How small can Tl⁴⁺ be?

The thallium ion Tl⁴⁺ has 77 electrons and a fixed nucleus, with H = Σᵢ(−½∇ᵢ² − 81/rᵢ) + W (continuum, nonrelativistic, atomic units), where W sums 1/rᵢⱼ over 2926 pairs. What do bounds on energies prove about ⟨Σrᵢ⟩, ⟨Σrᵢ²⟩ and ⟨Σ1/rᵢ²⟩ in an exact ground state, of energy E?

Bounds are rounded outwards (lower ones down, upper ones up), as are the two percentages that pin ⟨Σ1/rᵢ²⟩. The gap and percentages come from the printed numbers.

The Hartree–Fock determinant [Xe] 4f¹⁴ 5d⁹ ²D gives E ≤ −18958. So for an observable A and any number t, a lower bound L on H + tA gives, in the ground state, t⟨A⟩ ≥ L − E ≥ L + 18958. Smearing the 77 electrons to Gaussians of width s lowers their repulsion, and their difference from a screening charge (charges q shaped like exp(−r²/a²)) has a positive Coulomb energy. Dropping that square gives Onsager's inequality W ≥ Σᵢu(rᵢ) − D, with u(r) = maxₛ[Σq erf(r/√(a² + s²))/r − 1/(√(2π)s)] and D = ΣΣqq′/√(π(a² + a′²)). That leaves independent electrons, whose lowest levels we add up. At t = 0, (q, a) = (3.7, 0.026), (14.8, 0.097), (33.3, 0.3), (24.8, 0.84) gives D ≤ 7376.15 (the unrounded sum of self-energies near 210, 901, 1475, 292 and cross terms near 615, 462, 123, 1764, 490, 1045). At a few radii, with one term for each Gaussian and the smeared electron's self-energy last, adding the terms as rounded:

r | best s | u(r) | screened charge 81 − ru
0.01 | 0.013 | 138 + 170 + 125 + 33 − 31 = 435 | 76.7
0.03 | 0.018 | 101 + 164 + 125 + 33 − 22 = 401 | 69.0
0.1 | 0.038 | 36.9 + 122.2 + 119.9 + 33.1 − 10.5 = 301.6 | 50.8
0.3 | 0.089 | 12.3 + 49.3 + 91.6 + 31.8 − 4.5 = 180.5 | 26.9
1 | 0.31 | 3.70 + 14.80 + 33.27 + 21.97 − 1.29 = 72.45 | 8.6
3 | 1.2 | 1.23 + 4.93 + 11.09 + 8.24 − 0.33 = 25.16 | 5.5

Lower bounds on the filled levels of −½∇² − 81/r + u are 1s² −2859.33, 2s² −486.71, 2p⁶ −470.32, 3s² −118.40, 3p⁶ −110.23, 3d¹⁰ −94.54, 4s² −28.18, 4p⁶ −24.52, 4d¹⁰ −17.64, 4f¹⁴ −8.25, 5s² −6.32, 5p⁶ −5.04, 5d⁹ −2.93, so E ≥ −11922.21 − 7376.15 ≥ −19299. That gap, 341 or 1.8% of the upper bound's size, gets divided by t, so t can't be small, while a large t distorts the atom.

The virial theorem puts the kinetic energy at T ≤ 19299. Hardy's inequality gives ⟨Σ1/rᵢ²⟩ ≤ 8T ≤ 154392. Filling oscillator shells, 2 × 1.5 + 6 × 2.5 + 12 × 3.5 + 20 × 4.5 + 30 × 5.5 + 7 × 6.5 = 360.5, gives ⟨Σrᵢ²⟩ ≥ 360.5²/2T ≥ 3.3. Filling hydrogenic ones gives ⟨Σ1/rᵢ⟩ ≤ 2√((2/2 + 8/8 + 18/18 + 32/32 + 17/50)T) ≤ 579, so ⟨Σrᵢ⟩ ≥ 77²/579 ≥ 10.2. Adding tA to the one-electron potential, and refitting the screening, gives, around the best t:

A | t | L | ⟨A⟩
Σ1/rᵢ² | −0.02 | −20058 | ≤ 55000
Σ1/rᵢ² | −0.05 | −21543 | ≤ 51700
Σ1/rᵢ² | −0.1 | −26413 | ≤ 74550
Σ1/rᵢ² | 0.03 | −18372 | ≥ 19533
Σ1/rᵢ² | 0.07 | −17397 | ≥ 22300
Σ1/rᵢ² | 0.15 | −15961 | ≥ 19980
Σrᵢ | 50 | −17795 | ≥ 23.2
Σrᵢ | 100 | −16498 | ≥ 24.6
Σrᵢ | 200 | −14175 | ≥ 23.9
Σrᵢ² | 50 | −18446 | ≥ 10.2
Σrᵢ² | 100 | −17832 | ≥ 11.2
Σrᵢ² | 200 | −16866 | ≥ 10.4

With the term 100r², (q, a) = (2.5, 0.021), (10.2, 0.071), (20.8, 0.19), (43.3, 0.41) gives D ≤ 9056.06 and, per electron, the lower bounds 1s² −2818.35, 2s² −449.59, 2p⁶ −432.59, 3s² −84.86, 3p⁶ −76.54, 3d¹⁰ −60.50, 4s² 8.57, 4p⁶ 12.27, 4d¹⁰ 19.09, 4f¹⁴ 27.65, 5s² 50.89, 5p⁶ 52.76, 5d⁹ 55.88, so H + tA ≥ −8775.36 − 9056.06 ≥ −17832. Hence ⟨Σrᵢ²⟩ ≥ (−17832 + 18958)/100 ≥ 11.2.

With the term 100r, (q, a) = (2.7, 0.022), (10.4, 0.073), (25.6, 0.2), (38.3, 0.44) gives D ≤ 9136.45 and, per electron, the lower bounds 1s² −2812.43, 2s² −439.13, 2p⁶ −422.94, 3s² −68.05, 3p⁶ −60.20, 3d¹⁰ −45.26, 4s² 30.60, 4p⁶ 34.18, 4d¹⁰ 40.73, 4f¹⁴ 49.00, 5s² 71.49, 5p⁶ 73.28, 5d⁹ 76.35, so H + tA ≥ −7361.27 − 9136.45 ≥ −16498. Hence ⟨Σrᵢ⟩ ≥ (−16498 + 18958)/100 ≥ 24.6.

The term −0.05/r² lowers the effective l of s states to √(¼ − 0.1) − ½ = −0.11. Then (q, a) = (3.4, 0.022), (14.5, 0.09), (33.1, 0.29), (25.4, 0.81) gives D ≤ 7520.01 and, per electron, the lower bounds 1s² −3723.14, 2s² −571.77, 2p⁶ −489.49, 3s² −136.74, 3p⁶ −113.94, 3d¹⁰ −95.62, 4s² −32.70, 4p⁶ −25.30, 4d¹⁰ −17.76, 4f¹⁴ −8.15, 5s² −7.35, 5p⁶ −5.23, 5d⁹ −3.00, so H + tA ≥ −14022.06 − 7520.01 ≥ −21543. Hence ⟨Σ1/rᵢ²⟩ ≤ (−21543 + 18958)/(−0.05) ≤ 51700.

For comparison, per electron in the determinant's (not canonical) orbitals:

subshell | ⟨1/r²⟩ | ⟨r⟩ | ⟨r²⟩
1s | 12974 | 0.0187 | 0.000466
2s | 1455 | 0.0786 | 0.00723
2p | 486 | 0.0664 | 0.00533
3s | 333 | 0.198 | 0.0445
3p | 111 | 0.188 | 0.0409
3d | 64.8 | 0.164 | 0.0314
4s | 84.8 | 0.433 | 0.211
4p | 28.1 | 0.436 | 0.215
4d | 15.3 | 0.442 | 0.225
4f | 8.66 | 0.455 | 0.247
5s | 17.1 | 0.977 | 1.07
5p | 5.37 | 1.05 | 1.23
5d | 2.28 | 1.28 | 1.87
sum over all 77 | 34453 | 37.8 | 34.5

So ⟨Σ1/rᵢ²⟩, of which 1s supplies 75%, is pinned between 64% and 151% of the determinant's value. The bound on ⟨Σrᵢ⟩ reaches 65% (from T alone, 27%), and that on ⟨Σrᵢ²⟩, of which 5d supplies 49%, reaches 32% (from T alone, 9.6%). Neither gets an upper bound, since for t < 0 the energy is unbounded below.